Onsager's bound for 10 ions in a quartic trap

10 classical point ions move in three dimensions, each of charge q = 1. A pair at distance r has the energy qq′/r, and the trap gives each particle ρ⁴/4 − 4ρ²/2, where ρ is its distance from the centre. Enclose the lowest energy E₀.

Bounds are rounded outwards (lower ones down, upper ones up). Gaps come from the printed bounds.

Onsager's idea is to smear each charge over a ball of radius a. By Newton's theorem that can only lower the repulsions, and it adds the self-energy 3q²/(5a). The result is a charged fluid, whose energy is convex in its density, so it can't lie below the fluid's equilibrium.

Averaging over the ball takes ρ² to ρ² + (3/5)a² and ρ⁴ to ρ⁴ + 2a²ρ² + (3/7)a⁴. With a = 0.65 (the best in a scan by steps of 0.01), a ball in the well W = ρ⁴/4 − 4.4225ρ²/2 thus has the true trap energy minus 0.54143. In equilibrium Gauss's law puts the charge y = ρ²W′ = ρ⁵ − 4.4225ρ³ within ρ, so the fluid runs from ρ = 2.103 to R = 2.29196, where y = 10. Its energy ∫ (y/ρ + W) dy is the rise of 0.694444ρ⁹ − 7.10759ρ⁷ + 17.6027ρ⁵ between them, which is −25.90 with the unrounded edges and coefficients. Correcting 10 trap energies, and removing 10 self-energies of 0.92308, gives E₀ ≥ −29.72. These other radii do worse:
a | coefficient of ρ²/2 | inner edge | outer edge | self-energy | lower bound
0.35 | −4.1225 | 2.03 | 2.239 | 1.7143 | −34.5
0.45 | −4.2025 | 2.05 | 2.253 | 1.3333 | −31.5
0.55 | −4.3025 | 2.074 | 2.271 | 1.0909 | −30.2
0.75 | −4.5625 | 2.136 | 2.317 | 0.8 | −30.0
0.85 | −4.7225 | 2.173 | 2.345 | 0.7059 | −30.8
1.05 | −5.1025 | 2.259 | 2.412 | 0.5714 | −33.7

The best of 300 numerical descents gives −29.72 ≤ E₀ ≤ −24.00. Its particles lie at these ρ:
fluid | crystal | 2a | median distance to the nearest particle
2.10–2.29 | 10 at 2.09 | 1.30 | 2.24

No two balls overlap in it, so the whole gap is the smeared crystal's energy above the fluid's. Relative to the correlation energy, 8.000, by which the crystal undercuts the −16.00 of a fluid in the true trap, the gap is 72%.